Gap of a frustration-free condensate with 4 modes

N bosons with annihilators a, b, c, d have the Hamiltonian H/N, where H = 2B₁†B₁ + 3B₂†B₂ + 2B₃†B₃ + B₄†B₄ + 2B₅†B₅ and
B₁ = a² − ab
B₂ = ac − 2b²
B₃ = ad − bd
B₄ = 2bc − c²
B₅ = 2bd − cd
Bound the least nonzero level Δ as N → ∞.

All bounds are rounded outwards (lower ones down, upper ones up). The percentage width comes from the printed bounds.

H is a sum of positive terms hᵢⱼ, one for each pair of particles. On monomials in the creation operators it acts by differentiation, and is an integer matrix. It conserves n(d). Two particles: H = [[4,−2], [−4,2]] on a²,ab; H = [[3,−12], [−6,24]] on ac,b²; H = [[2,−2,0], [−2,10,−4], [0,−4,2]] on ad,bd,cd; H = [[4,−4], [−2,2]] on bc,c²; and H = 0 on any other pair. So a pair term has norm 27.

Upper bounds. A condensate φ on which every B vanishes has zero energy. Move one boson to an eigenvector of the weighted sum of ∇B∇Bᵀ/|φ|². That state is an eigenstate of H/N up to an error of order 1/√N, so each nonzero eigenvalue x is at least Δ. A search for condensates with low x gave these examples. By amplitudes a:b:c:d,
0:0:0:1 has [[2,−2,0,0], [−2,10,−4,0], [0,−4,2,0], [0,0,0,0]], x²(x − 2)(x − 12) = 0, so Δ ≤ 2.
1:1:2:0 has [[14,−26,6,0], [−26,66,−20,0], [6,−20,7,0], [0,0,0,0]]/6, x²(6x² − 87x + 62) = 0, so Δ ≤ (87 − √6081)/12 ≤ 0.7517.
3:3:6:1 has [[128,−236,54,0], [−236,604,−184,0], [54,−184,65,0], [0,0,0,0]]/55, x²(3025x² − 43835x + 32424) = 0, so Δ ≤ 0.7819.
1:1:2:2 has [[22,−34,6,0], [−34,106,−36,0], [6,−36,15,0], [0,0,0,0]]/10, x²(50x² − 715x + 882) = 0, so Δ ≤ 1.364.
1:1:2:4 has [[46,−58,6,0], [−58,226,−84,0], [6,−84,39,0], [0,0,0,0]]/22, x²(242x² − 3421x + 5274) = 0, so Δ ≤ 1.762.

Lower bounds. H² sums products of pair terms that coincide (≥ 0), share one particle (T) or are disjoint (R ≥ 0). If T + tR ≥ κH for n particles and some fixed t, averaging over the n-subsets of N particles gives T + tR(n − 3)/(N − 3) ≥ κH(N − 2)/(n − 2). For large N the left side is at most H², so Δ ≥ κ/(n − 2). For n = 3, κ is the least generalized eigenvalue away from the zero mode. On the classes of connected states on which H acts:
a³,a²b,a²c,ab²,abc,ac²,b³,b²c,bc²,c³: H = [[12,−4,0,0,0,0,0,0,0,0], [−12,8,0,−4,0,0,0,0,0,0], [0,0,10,−12,−2,0,0,0,0,0], [0,−4,−12,28,0,0,0,0,0,0], [0,0,−4,0,9,−4,−36,0,0,0], [0,0,0,0,−2,8,0,−12,0,0], [0,0,0,0,−6,0,72,0,0,0], [0,0,0,0,0,−12,0,32,−4,0], [0,0,0,0,0,0,0,−4,10,−12], [0,0,0,0,0,0,0,0,−4,6]], T = [[120,−56,0,16,0,0,0,0,0,0], [−168,80,48,−120,0,0,0,0,0,0], [0,48,66,−132,−26,8,72,0,0,0], [48,−120,−132,272,24,0,0,0,0,0], [0,0,−52,48,196,−44,−1944,48,0,0], [0,0,8,0,−22,42,72,−156,48,0], [0,0,24,0,−324,24,3456,0,0,0], [0,0,0,0,24,−156,0,488,−144,48], [0,0,0,0,0,48,0,−144,104,−120], [0,0,0,0,0,0,0,16,−40,48]], κ = −11.37
a²d,abd,acd,b²d,bcd,c²d: H = [[8,−4,0,0,0,0], [−8,14,−4,−4,0,0], [0,−4,7,−12,−2,0], [0,−2,−6,44,−4,0], [0,0,−2,−8,16,−12], [0,0,0,0,−6,6]], T = [[56,−52,8,16,0,0], [−104,112,−12,−136,16,0], [16,−12,32,−256,26,8], [16,−68,−128,1160,−180,48], [0,16,26,−360,200,−144], [0,0,4,48,−72,56]], 66κ⁵ − 2926κ⁴ + 33905κ³ − 75493κ² − 415486κ + 438504 = 0, κ = −2.867
ad²,bd²,cd²: H = [[4,−4,0], [−4,20,−8], [0,−8,4]], T = [[16,−48,16], [−48,240,−96], [16,−96,40]], (κ − 2)(κ − 12) = 0, κ = 2
That proves nothing.
For n = 4, t = 1, κ is the least generalized eigenvalue away from the zero mode. On the classes of connected states on which H acts:
the 15 states connected to a⁴: κ = −10.62
the 10 states connected to a³d: κ = −3.998
a²d²,abd²,acd²,b²d²,bcd²,c²d²: H = [[12,−6,0,0,0,0], [−12,26,−8,−8,0,0], [0,−8,11,−12,−4,0], [0,−4,−6,64,−8,0], [0,0,−4,−16,28,−20], [0,0,0,0,−10,10]], T + R = [[160,−168,32,48,0,0], [−336,576,−152,−528,80,0], [64,−152,136,−448,−12,48], [48,−264,−224,3200,−616,160], [0,80,−12,−1232,824,−544], [0,0,24,160,−272,208]], κ = 0.2281
ad³,bd³,cd³: H = [[6,−6,0], [−6,30,−12], [0,−12,6]], T + R = [[48,−144,48], [−144,720,−288], [48,−288,120]], (κ − 4)(κ − 24) = 0, κ = 4
That proves nothing.

Lower bounds on Δ as n grows. Knabe's version uses only the n-particle gap ε and the pair term's norm, and the other columns are κ/(n − 2):
n | largest matrix | gap ε of H ≥ | Knabe (ε − 27)/(n − 2) | t = 0 | t = 1 | t = 100 | seconds
3 | 10 | 0.9223 | none | fails (≈ −11) | fails (≈ −11) | fails (≈ −11) | 0.02
4 | 15 | 1.709 | none | fails (≈ −6.5) | fails (≈ −5.3) | fails (≈ −2.1) | 0.02
5 | 21 | 2.469 | none | fails (≈ −4.4) | fails (≈ −3.0) | 0.364 | 0.03
7 | 36 | 3.971 | none | fails (≈ −2.4) | fails (≈ −1.2) | 0.596 | 0.05
10 | 66 | 6.22 | none | fails (≈ −1.1) | fails (≈ −0.36) | 0.668 | 0.1
15 | 136 | 9.97 | none | fails (≈ −0.26) | 0.101 | 0.705 | 0.3
25 | 351 | 17.47 | none | 0.246 | 0.392 | 0.726 | 3

So 0.726 ≤ Δ ≤ 0.7517, a width of 3.4% of the upper bound. A worst state (uncertified) at n = 25, t = 100 has mean composition 19:16:65:≈0%, against 17:17:67:0% (100% in all before rounding) for the best condensate above.